A quantum dot of six unit cubes in two layers

Layer 1:
· · ·
A B ·
C · ·

Layer 2:
· D ·
· E F
· · ·

Layers are stacked along z, with x to the right and y up the page. Bound the lowest eigenvalue λ of the continuum −∇² in the union of A to F, with ψ = 0 on its surface. How much does λ rise when one cube is removed?

Bounds, including those on each rise, are rounded outwards (lower ones down, upper ones up). Gaps and rises come from the printed bounds.

Enlarging the dot lowers λ, so the enclosing 3×3×2 box gives λ ≥ π²(1/9 + 1/9 + 1/4) ≥ 4.660. The ball of the same volume 6, with a radius just under 1.1273, lies lower too (Faber–Krahn), so λ ≥ π²/1.1273² ≥ 7.766. Along a wall-to-wall chord of length ℓ, the kinetic energy is at least π²/ℓ² per unit probability. Summed over the axis-parallel chords through a point, 1/ℓ² is 1/4 + 1/4 + 1/4 = 3/4 in E; 1/4 + 1/4 + 1 = 3/2 in A and B; 1/4 + 1 + 1 = 9/4 in C, D and F. So λ ≥ 3π²/4 ≥ 7.402.

A plane section, which costs at least its own lowest level (certified separately), can replace two of the chords. Each cube then pays for its section and for the chord normal to it.

normal | sections and their lower bounds | a cheapest cube | λ ≥
x | BDE 9.58; AC 12.33; F 19.73 | B: 9.58 + π²/4 | 12.04
y | ABEF 8.58; C, D 19.73 | A: 8.58 + π²/4 | 11.04
z | ABC, DEF 9.58 | B: 9.58 + π²/4 | 12.04

The inscribed 2×1×1 box AB gives λ ≤ 9π²/4 ≤ 22.21. A better trial state mixes the normalized ground states of four boxes, each extended by zero: u₁ on AB (2×1×1, level 22.21), u₂ on BE (1×1×2, level 22.21), u₃ on DE (1×2×1, level 22.21) and u₄ on EF (2×1×1, level 22.21). Where they overlap, (∫uᵢuⱼ, ∫∇uᵢ·∇uⱼ) is (0.360, 5.34) for u₁u₂, u₂u₃, u₂u₄ and u₃u₄. These are rounded to the safe side, and ψ = 5u₁ + 10u₂ + 9u₃ + 9u₄ has ∫ψ² ≥ 510.92 and ∫|∇ψ|² ≤ 9695.75, so λ ≤ 18.98.

Hersch's method gives each shared face its own number p, and adds p∫ψ² over that face to the energy on one side and −p∫ψ² on the other, which changes nothing in total. Each cube then separates into intervals with these Robin coefficients at their ends (∞ at walls), and λ is at least the lowest cube's level. The table gives each interval's two coefficients and its ground state, with rounded constants and coordinates measured within the cube, and adds up the exact levels, each rounded down.

cube | x ends: ground state | y | z | level ≥
A | (∞, −1.2): sinh(0.790x) | (2.3, ∞): sin(2.35(1−y)) | (∞, ∞): sin(πz) | −0.63 + 5.50 + 9.86 = 14.73
B | (1.2, ∞): sin(2.09(1−x)) | (∞, ∞): sin(πy) | (∞, −0.8): sin(0.759z) | 4.37 + 9.86 + 0.57 = 14.80
C | (∞, ∞): sin(πx) | (∞, −2.3): sinh(2.25y) | (∞, ∞): sin(πz) | 9.86 − 5.06 + 9.86 = 14.66
D | (∞, ∞): sin(πx) | (−2.3, ∞): sinh(2.25(1−y)) | (∞, ∞): sin(πz) | 9.86 − 5.06 + 9.86 = 14.66
E | (∞, 2.3): sin(2.35x) | (∞, 2.3): sin(2.35y) | (0.8, ∞): sin(1.96(1−z)) | 5.50 + 5.50 + 3.83 = 14.83
F | (−2.3, ∞): sinh(2.25(1−x)) | (∞, ∞): sin(πy) | (∞, ∞): sin(πz) | −5.06 + 9.86 + 9.86 = 14.66

Hence λ ≥ 14.66, set by C, D and F, which beats the planes' 12.04. Subdividing tightens this. Each row below uses the optimal p on its grid for the lower bound, and Rayleigh–Ritz with piecewise triquadratic functions for the upper one. Graded parts grow as 1:3:5 from both ends.

parts per side | numbers p | functions | lower | upper | gap/upper | time
1 | 5 | 11 | 14.80 | 17.21 | 14% | 10 ms
2 equal | 92 | 207 | 15.49 | 16.88 | 8.2% | 30 ms
4 equal | 944 | 2303 | 16.07 | 16.72 | 3.9% | 0.2 s
4 graded | 944 | 2303 | 16.23 | 16.68 | 2.7% | 0.2 s
6 graded | 3420 | 8591 | 16.42 | 16.65 | 1.4% | 1.0 s

Removing a cube can only raise λ. The same method encloses the new level, here for five of the cubes, favouring the well-occupied ones, beside the (uncertified) probability that each held before. Rises are measured from [16.42, 16.65].

removed | probability | lower | upper | rise
B, which cuts off AC | 22% | 19.33 | 19.54 | 16% to 20%
C | 0.6% | 16.34 | 16.77 | at most 2.2%
D | 8.0% | 17.71 | 18.08 | 6.3% to 11%
E, which cuts off D and F | 56% | 19.33 | 19.54 | 16% to 20%
F | 7.8% | 17.64 | 18.02 | 5.9% to 9.8%